A wire network of four cells at flux 3/10 per square

1 2 2
3 2 4

Equal digits mark the unit squares of one cell, and thin wires follow the cells' outlines. With f = 3/10 flux quanta per square, bound the lowest eigenvalue λ of (−i d/ds − a)², where a is the vector potential along a wire and junctions are Kirchhoff. In a superconductor, λ sets the Little–Parks shift of Tc.

Bounds are rounded outwards (lower ones down, upper ones up). Percentages come from the printed bounds.

From the picture's lower left corner, the junctions are at A(1, 2), B(0, 1), C(1, 1), D(3, 1), E(1, 0), F(2, 0). A ring of length P whose flux is δ from an integer costs at least (2πδ/P)². Share out each wire's kinetic energy among rings:

cells enclosed | wires | P | flux | level | share | share×level ≥
1 | AB AC BC | 4 | 3/10 | 9π²/400 | 1/6 | 0.0370
3 | BC BE CE | 4 | 3/10 | 9π²/400 | 1/6 | 0.0370
4 | DF DF′ | 4 | 3/10 | 9π²/400 | 1/3 | 0.0740
1, 3 | AB AC BE CE | 6 | 3/5 | 4π²/225 | 1/6 | 0.0292
1, 2, 3 | AB AD BE DF′ EF | 10 | 3/2 | π²/100 | 1/3 | 0.0328
1, 2, 4 | AB AD BC CE DF EF | 10 | 3/2 | π²/100 | 1/3 | 0.0328
2, 3, 4 | AC AD BC BE DF EF | 10 | 3/2 | π²/100 | 1/3 | 0.0328

No wire's shares may exceed 1 in all, and each wire collects share×level from every ring through it. The phase θ is for later.

wire | cells beside it | ℓ | θ = 2πf∫x dy | share used | cost per probability
AB | 1 | 2 | 0 | 1 | 0.0370 + 0.0292 + 0.0328 + 0.0328 = 0.1318
AC | 1, 2 | 1 | −3π/5 | 2/3 | 0.0370 + 0.0292 + 0.0328 = 0.0990
AD | 2 | 3 | −9π/5 | 1 | 0.0328 + 0.0328 + 0.0328 = 0.0984
BC | 1, 3 | 1 | 0 | 1 | 0.0370 + 0.0370 + 0.0328 + 0.0328 = 0.1396
BE | 3 | 2 | 0 | 1 | 0.0370 + 0.0292 + 0.0328 + 0.0328 = 0.1318
CE | 2, 3 | 1 | −3π/5 | 2/3 | 0.0370 + 0.0292 + 0.0328 = 0.0990
DF | 4 | 2 | −9π/5 | 1 | 0.0740 + 0.0328 + 0.0328 = 0.1396
DF′ | 2, 4 | 2 | −6π/5 | 2/3 | 0.0740 + 0.0328 = 0.1068
EF | 2 | 1 | 0 | 1 | 0.0328 + 0.0328 + 0.0328 = 0.0984

The cheapest wire bounds the whole, so λ ≥ 0.0984, set by AD and EF. From above, London's trial state has constant modulus. If its phase winds (0, 1, 0, 0) times around the cells, its loop currents 2πj obey Kirchhoff's equations, with lengths as resistances and winding − flux as the source:

4j₁ − j₂ − j₃ = −3/10
−j₁ + 8j₂ − j₃ − 2j₄ = 1 − 9/10
−j₁ − j₂ + 4j₃ = −3/10
−2j₂ + 4j₄ = −3/10

Thus j = (−43, −15, −43, −36)/380, and Σj×(right side) = 351/3800. Times 4π², over the total length 15, this gives λ ≤ 0.2432. The windings (0, 1, 1, 0) give the next-lowest value, 0.3955.

Solving on each wire gives an exact count. The levels below k² number Σ⌊kℓ/π⌋ plus the negative pivots of the Hermitian matrix with diagonal Σ cot kℓ and off-diagonals −Σexp(iθ)/sin kℓ.

Here every kℓ is below π, so only the pivots count.

k | pivots, A to F | count
0.4406 | 3.20, 3.25, 3.10, 1.29, 3.33, 0.0023 | 0
0.4407 | 3.20, 3.24, 3.09, 1.29, 3.33, −0.00060 | 1

The count gives 0.194128 ≤ λ ≤ 0.194217. The rings reach 51% of that upper bound, and London's exceeds it by 25%.

The three methods at this and other fields:

flux f | rings' bound, best shares | λ | London's bound | windings
1/16 | 0.0216 | 0.0372 to 0.0373 | 0.0377 | (0, 0, 0, 0)
1/8 | 0.0638 | 0.120 to 0.121 | 0.134 | (0, 1, 0, 0)
3/16 | 0.0555 | 0.100 to 0.101 | 0.105 | (0, 1, 0, 0)
1/4 | 0.0752 | 0.137 to 0.138 | 0.152 | (0, 1, 0, 0)
3/10 | 0.0986 | 0.194128 to 0.194217 | 0.244 | (0, 1, 0, 0)
3/8 | 0.121 | 0.261 to 0.262 | 0.405 | (0, 1, 1, 0)
1/2 | 0.138 | 0.287 to 0.288 | 0.454 | (0, 2, 1, 0)